³⁷Ar in the d3/2–f7/2 shell model with a surface delta force

³⁷Ar is modelled as two protons and three neutrons outside an inert ³²S core, in the finite basis of the orbits 0d3/2 and 0f7/2 at ε = 0 and 2.9 MeV. They interact only through the surface delta force −4πA δ(Ω₁₂), with all radial integrals set to 1 and A = 0.3 MeV for pairs of isospin 0 and 0.4 MeV for isospin 1. Bound the ground-state energy E, the lowest of 1,362 levels.

After allowing for any numerical error, bounds are rounded outwards (lower ones down, upper ones up). Gaps come from the printed numbers.

Diagonal elements of the interaction V, in MeV:
d3/2–d3/2, J = 0…3: −0.80, −0.36, −0.16, −0.36
d3/2–f7/2, J = 2…5: −1.03, −0.34, −0.23, −0.44 (T = 0) and 0, −0.15, 0, −0.48 (T = 1)
f7/2–f7/2, J = 0…7: −1.60, −0.63, −0.38, −0.30, −0.19, −0.28, −0.09, −0.49
Between J = 0 pairs in d3/2, f7/2, V ≈ [−0.80, −1.13; −1.13, −1.60].

Average over all determinants of protons (d3/2)², neutrons (d3/2)³. Pair counts times means of the unrounded V, isospin 0 then 1, are 3.75·(−0.360) + 6.25·(−0.267) for d3/2–d3/2. With Σε = 0, this centroid gives E ≤ −3.01.

H is the sum over 10 pairs of V + (ε₁ + ε₂)/4, whose lowest eigenvalues, with their (J, T), are at least −1.653 (0⁺, 1), −0.491 (1⁺, 0), −0.374 (3⁺, 0) and −0.304 (2⁻, 0). So E ≥ 10·(−1.653) ≥ −16.53. By Sasaki's bound one pair state holds at most (5 − 1)/2 = 2 pairs, so filling the multiplets gives E ≥ 6·(−1.653) + 4·(−0.491) ≥ −11.89.

Minimizing ⟨H⟩ over two-body density matrices that obey necessary conditions gives a lower bound. Coupled to good angular momentum, the matrix has 24 entries, with ⟨T²⟩ ≥ 3/4. D, Q and G require ⟨O†O⟩ ≥ 0 for O = aa, a†a† and a†a, and T1 and T2 require ⟨O†O + OO†⟩ ≥ 0 for a†a†a† and a†a†a, in blocks labelled by the rank, parity and isospin of O. Where a row's optimum clearly violates a block not yet imposed, one is named.
conditions | blocks, largest size | E ≥ | gap | violated eigenvalue | time
D | 16, 2 | −16.53 | 956% | G(1⁺, 0): −1.2 | 10 ms
DQ | 32, 2 | −16.53 | 956% | G(1⁺, 0): −1.2 | 20 ms
DG | 40, 2 | −5.23 | 73% | T2(5/2⁺, 1/2): −0.023 | 30 ms
DQG | 56, 2 | −5.23 | 73% | T2(5/2⁺, 1/2): −0.023 | 40 ms
+T1 | 89, 7 | −5.23 | 73% | T2(5/2⁺, 1/2): −0.023 | 80 ms
+T2 | 128, 20 | −4.97 | 53% | – | 0.2 s
From above, Hartree–Fock (0.1 s) gives −3.35 and diagonalization in the better parity sector (684 states, 30 ms) gives −4.29. So −4.97 ≤ E ≤ −4.29 MeV, with the lower bound from the +T2 row, whose own certificate isn't printed. Gaps to that upper bound are shares of 1.28 MeV, the trial state's gain below the centroid.

In the trial state, the DQG certificate's squares make up its gap of 0.94 MeV (G 82%, D 18%). Of its 24 G blocks, these matter most. Listed, from unrounded values, are the lowest eigenvalue at the DQ optimum, the MeV lost if the block is dropped, its squares' value in the trial state, and the main transitions in its leading square.
block | eigenvalue | loss | value | transitions
(1⁺, 0) | −1.20 | 0.57 | 0.15 | 75% f7/2→f7/2, 25% d3/2→d3/2
(3⁺, 0) | −1.20 | 0.43 | 0.34 | 73% f7/2→f7/2, 27% d3/2→d3/2
(2⁻, 0) | −0.61 | 0.24 | 0.04 | 96% f7/2→d3/2, 4% d3/2→f7/2
(5⁻, 0) | −0.61 | 0.14 | 0.10 | 92% f7/2→d3/2, 8% d3/2→f7/2
(2⁻, 1) | −0.06 | 0.061 | 0.05 | 97% f7/2→d3/2
(3⁻, 0) | −0.61 | 0.025 | 0.03 | 94% f7/2→d3/2, 6% d3/2→f7/2
(5⁺, 0) | −0.34 | 0.011 | 0.02 | 100% f7/2→f7/2
(4⁻, 0) | −0.61 | 0.011 | 0.01 | 97% f7/2→d3/2

The orbits' occupations (uncertified), and the number of pairs in the fullest J = 0 isotriplet, with I the total spin:
optimum | d3/2 | f7/2 | pairs | ⟨I²⟩
DQ | 3.19 | 1.81 | 10.00 | −121.4
DQG | 4.54 | 0.46 | 2.48 | 0.3
+T1 | 4.54 | 0.46 | 2.48 | 0.3
+T2 | 4.65 | 0.35 | 2.55 | 0.4
Hartree–Fock | 5.00 | 0 | 1.50 | 6.8
diagonalization | 4.77 | 0.23 | 1.94 | 3.8
The +T2 optimum is still no state, as an odd number of nucleons has ⟨I²⟩ ≥ 3/4.

With ⟨H⟩ ≤ −4.29 added, the last rung proves that the lowest state has, on average, 3.88 to 4.99 nucleons in d3/2 and 0.01 to 1.12 in f7/2.